Choosing moments to bound the energy of a C₉H₉ radical with one pentagon in the Hubbard model

The molecule is C₉H₉, with the SMILES [CH2]C(=C)C=C1C=CC=C1. Its nine carbons, numbered in that order, have one π orbital each, and the nine bonds are 1–2–3, 4–5–6–7–8–9, 2–4 and 5–9. The Hamiltonian is H = −t Σ hᵢⱼ + U Σ nᵢ↑nᵢ↓, where hᵢⱼ = Σσ (c†ᵢσ cⱼσ + h.c.) hops along a bond. Here t = 1 and U = 1, so energies are in units of t.

E₀ is the lowest energy of this finite lattice model with nine π electrons. Which of 11 families of constraints raise a lower bound on it most cheaply?

Bounds are rounded outwards (lower ones down, upper ones up), and in the table of candidates, shares between 1.5% and 2% are rounded down. Unless stated otherwise, gaps and percentages come from the printed numbers.

The Hückel levels are −2.191, −1.703, −0.870, −0.618, 0, 0.198, 1.515, 1.618 and 2.051, so nine free electrons leave an open shell, with one in the orbital at 0, at a total of −10.76. With the interaction, the best determinant found gives E₀ ≤ −8.62715, and a Lanczos vector of spin 1/2 over 15,876 determinants gives E₀ ≤ −8.77373. Their difference, 0.14658, serves as the correlation energy.

A ground state chosen with total Sᶻ = ½ makes the matrix ⟨A†B⟩ positive semidefinite for A, B in any list of operators, and has ⟨A†(Σnᵢ − 9)⟩ = ⟨A†(Sᶻ − ½)⟩ = 0, so the least ⟨H⟩ under these conditions is a lower bound. The first list has 1, cᵢσ, nᵢ, nᵢ↑nᵢ↓, cᵢ↑cᵢ↓, the spins Sᵢ and their adjoints. Averaging over the four permutations of the atoms that preserve H leaves 256 unknown moments, and the bound is −10.56725. No state has the optimal moments found. They make atom 2 empty, single and double with probabilities p₀ = 0.000, p₁ = 1.000 and p₂ = 0.000, for which Cauchy–Schwarz limits √(⟨h₁₂⟩² + ⟨h₂₃⟩² + ⟨h₂₄⟩²) to √(8p₁)(√p₀ + √p₂) = 0.00, yet they have √(1.270² + 1.270² + 0.858²) = 1.99.

At atom 2 the equations of motion are
  [c₂↑, H] = −c₁↑ − c₃↑ − c₄↑ + n₂↓c₂↑,
  [n₂↓c₂↑, H] = n₂↓c₂↑ − (n₂↓c₁↑ − S⁻₂c₁↓ + c†₁↓c₂↑c₂↓) − (n₂↓c₃↑ − S⁻₂c₃↓ + c†₃↓c₂↑c₂↓) − (n₂↓c₄↑ − S⁻₂c₄↓ + c†₄↓c₂↑c₂↓).
They suggest some of these 11 candidates, each taken together with adjoints, spin-rotated images and i ↔ j:
- Hubbard operators: nᵢ↓cᵢ↑ on the 9 atoms
- bond hops: c†ᵢσ cⱼσ′ on the 9 bonds
- bond pairs: cᵢσ cⱼσ′ on the 9 bonds
- spin-dressed electrons: Sᶻᵢcⱼ↑ + S⁻ᵢcⱼ↓ on the 9 bonds
- pair-dressed holes: c†ⱼ↓cᵢ↑cᵢ↓ on the 9 bonds
- spin-dressed Hubbard operators: Sᶻᵢ(nⱼ↓ − ½)cⱼ↑ + S⁻ᵢ(nⱼ↑ − ½)cⱼ↓ on the 9 bonds
- distant spin dressings: Sᶻᵢcₖ↑ + S⁻ᵢcₖ↓ on the 11 pairs i, k two bonds apart
- distant pair dressings: c†ₖ↓cᵢ↑cᵢ↓ on the 11 pairs i, k two bonds apart
- three-site operators: the spin-½ parts of c†cc, one factor per atom, on the 11 connected triples
- three-site density matrices: ρ ⪰ 0 on the 11 connected triples
- stationarity conditions: ⟨[H, A†B]⟩ = 0, true of any eigenstate, for A and B of the form cᵢ↑ or nᵢ↓cᵢ↑

Each round tries every candidate left. The table gives the share of the remaining gap that it closes, and in brackets the moments that it adds. Of those that close at least 2% and a third of the round's largest share, the best per added moment is kept. A row ends when its family is kept, and too large means over 3500 moments. We stop after five rounds. Figures for sets whose bounds aren't printed use unrounded values.

candidate | round 1 | round 2 | round 3 | round 4 | round 5
Hubbard operators | 90% (108)
bond hops | 73% (433) | 1% (411) | 9% (356) | 3% (300) | 2% (300)
bond pairs | 44% (177) | 0% (155) | 0% (136) | 0% (136) | 0% (136)
spin-dressed electrons | 0% (287) | 63% (365)
pair-dressed holes | 51% (246) | 15% (336) | 12% (530) | 11% (708) | 9% (892)
spin-dressed Hubbard operators | 0.2% (318) | 10% (365) | 23% (506) | 29% (705)
distant spin dressings | 0% (358) | 56% (444) | 65% (711)
distant pair dressings | 5% (309) | 16% (415) | 13% (661) | 13% (858) | 14% (1055)
three-site operators | 0% (1718) | 15% (2074) | 47% (2741) | too large | too large
three-site density matrices | 69% (1089) | 33% (1017) | 31% (862) | 23% (778) | 23% (642)
stationarity conditions | 0% (134) | 1% (97) | 1.6% (97) | 2% (97) | 4% (97)

round | added | moments | largest block | seconds for the kept set | E₀ ≥ | gap/correlation energy
1 | Hubbard operators | 364 | 17 | 0.2 | −8.94797 | 119%
2 | spin-dressed electrons | 729 | 23 | 0.9 | −8.83824 | 44%
3 | distant spin dressings | 1440 | 35 | 3.7 | −8.79656 | 16%
4 | spin-dressed Hubbard operators | 2145 | 46 | 11 | −8.79001 | 11%
5 | three-site density matrices | 2787 | 46 | 27 | −8.78631 | 8.6%

The spin-dressed electrons work together with the Hubbard operators: they raise the bound by under 0.001 in round 1, but by 0.10973 in round 2. Once the Hubbard operators are in, the gain from bond hops falls from 1.318 to 0.001. Leaving one family out of the final set multiplies its gap by 6.6 (Hubbard operators), 2.7 (spin-dressed electrons), 2.7 (distant spin dressings), 1.39 (spin-dressed Hubbard operators) and 1.29 (three-site density matrices).

Here are some uncertified moments of the optima found, beside the symmetry-averaged trial state's. Spin correlations are left out where the energy needn't fix them yet.

moment | round 1 | round 2 | round 5 | trial state
⟨n₁⟩ | 0.971 | 0.949 | 0.949 | 0.948
⟨n₂⟩ | 0.978 | 0.984 | 0.988 | 0.988
⟨n₄⟩ | 0.864 | 0.808 | 0.790 | 0.782
⟨n₅⟩ | 1.023 | 1.020 | 1.023 | 1.024
⟨n₆⟩ | 1.052 | 1.084 | 1.088 | 1.091
⟨n₇⟩ | 1.045 | 1.061 | 1.063 | 1.065
⟨n₁↑n₁↓⟩ | 0.088 | 0.107 | 0.117 | 0.118
⟨n₂↑n₂↓⟩ | 0.211 | 0.212 | 0.216 | 0.216
⟨n₄↑n₄↓⟩ | 0.107 | 0.112 | 0.120 | 0.121
⟨n₅↑n₅↓⟩ | 0.212 | 0.223 | 0.231 | 0.234
⟨n₆↑n₆↓⟩ | 0.190 | 0.240 | 0.253 | 0.259
⟨n₇↑n₇↓⟩ | 0.203 | 0.234 | 0.243 | 0.247
⟨h₁₂⟩ | 1.229 | 1.225 | 1.231 | 1.234
⟨h₂₄⟩ | 0.908 | 0.908 | 0.885 | 0.879
⟨h₄₅⟩ | 1.306 | 1.366 | 1.396 | 1.401
⟨h₅₆⟩ | 0.932 | 0.904 | 0.892 | 0.888
⟨h₆₇⟩ | 1.415 | 1.498 | 1.526 | 1.536
⟨h₇₈⟩ | 1.076 | 1.020 | 1.000 | 0.995
⟨S₁·S₂⟩ | – | −0.196 | −0.193 | −0.194
⟨S₂·S₄⟩ | – | −0.106 | −0.088 | −0.085
⟨S₄·S₅⟩ | – | −0.233 | −0.228 | −0.226
⟨S₅·S₆⟩ | – | −0.106 | −0.090 | −0.085
⟨S₆·S₇⟩ | – | −0.288 | −0.283 | −0.279
⟨S₇·S₈⟩ | – | −0.136 | −0.117 | −0.110

With the multipliers checked in interval arithmetic, the families kept give −8.78631 ≤ E₀ ≤ −8.77373. For other values of U, here is the bracket with the first list and Hubbard operators, and the share of it that one more family closes. Families that would need 1800 moments or more in the original model are left out.

U | 2 | 4 | 8 | 16
E₀ ≤ | −7.133 | −4.863 | −2.775 | −1.445
E₀ ≥ | −7.652 | −5.804 | −3.722 | −2.069
bond hops | 4% | 4% | 3% | 2%
bond pairs | 0% | 0% | 0% | <0.1%
spin-dressed electrons | 63% | 60% | 62% | 67%
pair-dressed holes | 8% | 6% | 4% | 2%
spin-dressed Hubbard operators | 13% | 24% | 49% | 66%
distant spin dressings | 46% | 30% | 18% | 8%
distant pair dressings | 7% | 2% | 0.5% | 0.1%
three-site density matrices | 33% | 30% | 34% | 41%
stationarity conditions | 0.1% | 0.1% | 0.2% | 0.1%